Free energy of the hard-core lattice gas on a two-dimensional net with coordination 4

The infinite net has sites A and B in each cell (x,y). The bonds are A–B, A–B(−1,0), A–B(0,−1), A–B(0,1) and their translates, where a bare letter means cell 0. Each site holds n = 0 or 1 particles. The Boltzmann weight has a factor (1 − nᵢnⱼ) for each bond and 8^nᵢ for each site. Z sums these weights on a box of N sites with free boundaries. Bound p = lim (ln Z)/N, which is −βf per site.

Bounds are rounded outwards (lower ones down, upper ones up). Gaps and percentages come from the printed numbers.

Give the states 0, 1 independent probabilities (1, 0) on A; (1/9, 8/9) on B, which breaks no exclusion. By Gibbs–Bogoliubov, p is at least any state's entropy plus its mean log weight, here 0.17442 + (4/9) ln 8, so p ≥ 1.0986.

Order the sites by y, then x, then letter, and write the weight as a product of one factor W per site, which depends on that site and on a few earlier ones, its shield. Summing over the last site turns its W into a number R(shield), and so on backwards, so each site multiplies Z by between min R and max R. Moving a positive factor from some sites in one W to their translates in another leaves p unchanged, and can make R more even. Each site is numbered 0, and its shield 1, 2, … is the first k of its list.
A: B(−1,0), B(0,−1), A(0,−1), B(1,−1), A(−1,0), A(1,−1), B(2,−1), A(2,−1), A(−2,0), B(−2,0), B(3,−1), A(3,−1), A(−3,0), B(−3,0)
B: A, A(0,−1), B(1,−1), A(1,−1), A(−1,0), B(2,−1), B(−1,0), A(2,−1), A(−2,0), B(3,−1), B(−2,0), A(3,−1), A(−3,0), B(4,−1)
States that break an exclusion within the shield cannot occur, and are left out.

With nothing moved, only the sites that interact with site 0 matter.
A: W = (1 − n₀n₁)(1 − n₀n₂) · 8^n₀, so R(00) = 1 + 8 = 9, R(01) = R(10) = R(11) = 1.
B: W = (1 − n₀n₁)(1 − n₀n₂) · 8^n₀, so R(00) = 1 + 8 = 9, R(01) = R(10) = R(11) = 1.
Hence 1 × 1 ≤ e^(2p) ≤ 9 × 9, and 0.000 ≤ p ≤ 2.198.

At k = 2, move factors from 1 of A to 0 of B; 2 of A to 0 of B; 1 of B to 0 of A and 2 of B to 0 of A.
A: W = (1 − n₀n₁)(1 − n₀n₂) · 8^n₀ · (9/5)^(−2n₀ + n₁ + n₂), so R(00) = 1 + 200/81 = 281/81, R(01) = R(10) = 9/5, R(11) = 81/25.
B: W = (1 − n₀n₁)(1 − n₀n₂) · 8^n₀ · (5/9)^(2n₀ − n₁ − n₂), so R(00) = 1 + 200/81 = 281/81, R(01) = R(10) = 9/5, R(11) = 81/25.
Hence 9/5 × 9/5 ≤ e^(2p) ≤ 281/81 × 281/81, and 0.587 ≤ p ≤ 1.244.

At k = 3, move factors from 1 of B to 0 of A; 2 of B to 0 of A and 1,2 of B to 0,3 of A.
A: With the exclusion already obeyed on 2–3, W = (1 − n₀n₁)(1 − n₀n₂) · 8^n₀ · (1/9)^(2n₀ − n₀n₃), so R(000) = 1 + 8/81 = 89/81, R(001) = 1 + 8/9 = 17/9, and otherwise R = 1.
B: W = (1 − n₀n₁)(1 − n₀n₂) · 8^n₀ · 9^(n₁ − n₁n₂ + n₂), and R = 1 + 8 = 9 always.
Hence 1 × 9 ≤ e^(2p) ≤ 17/9 × 9, and 1.098 ≤ p ≤ 1.417.

Next, arbitrary moved factors are optimized for each side separately, the lower one by a local search. The upper bound is then the Markov entropy decomposition, which replaces the entropy per site by that of a site given its shield. Gaps are relative to Δ ≈ 1.10, the midpoint of the best bounds.
k | shield states | p ≥ | p ≤ | gap/Δ | time
2 | 8 | 1.098 | 1.216 | 11% | 0.2 s
3 | 14 | 1.099 | 1.115 | 1.5% | 0.3 s
4 | 24 | 1.099 | 1.115 | 1.5% | 0.3 s
5 | 42 | 1.099 | 1.115 | 1.5% | 0.4 s
6 | 72 | 1.0993 | 1.1058 | 0.59% | 0.4 s
8 | 143 | 1.0993 | 1.1021 | 0.25% | 0.5 s
10 | 488 | 1.0993 | 1.1007 | 0.13% | 1 s
12 | 986 | 1.09933 | 1.10005 | 0.065% | 4 s
14 | 3,339 | 1.09933 | 1.09971 | 0.035% | 41 s

Adding A(0,−1) for A and B(1,−1) for B at k = 3 divides the gap by 7.4, while adding B(1,−1) for A and A(1,−1) for B at k = 4 doesn't change it to the digits shown. The table's lower bounds first beat the product state's at k = 3. The Bethe approximation, 1.09926, lies 0.0064% of Δ below the best lower bound. At k = 10, the upper bound is 2.198 with nothing moved, 1.2156 with one-site factors, 1.1099 with pairs, 1.1013 with triples and 1.1007 with four-site factors, as with all factors.

The local distribution that attains the k = 14 upper bound has, uncertified, ⟨nᵢ⟩ = 0.441, against 0.444 in the product state. With the weight 8^(nᵢ) changed to w^(nᵢ), the bounds on p are these.
w | product state ≥ | k = 10 ≥ | k = 10 ≤
3 | 0.693 | 0.7039 | 0.7130
5 | 0.895 | 0.8983 | 0.9027
6 | 0.972 | 0.9740 | 0.9773
8 | 1.098 | 1.0993 | 1.1007
10 | 1.198 | 1.1989 | 1.2001
15 | 1.386 | 1.38629 | 1.38663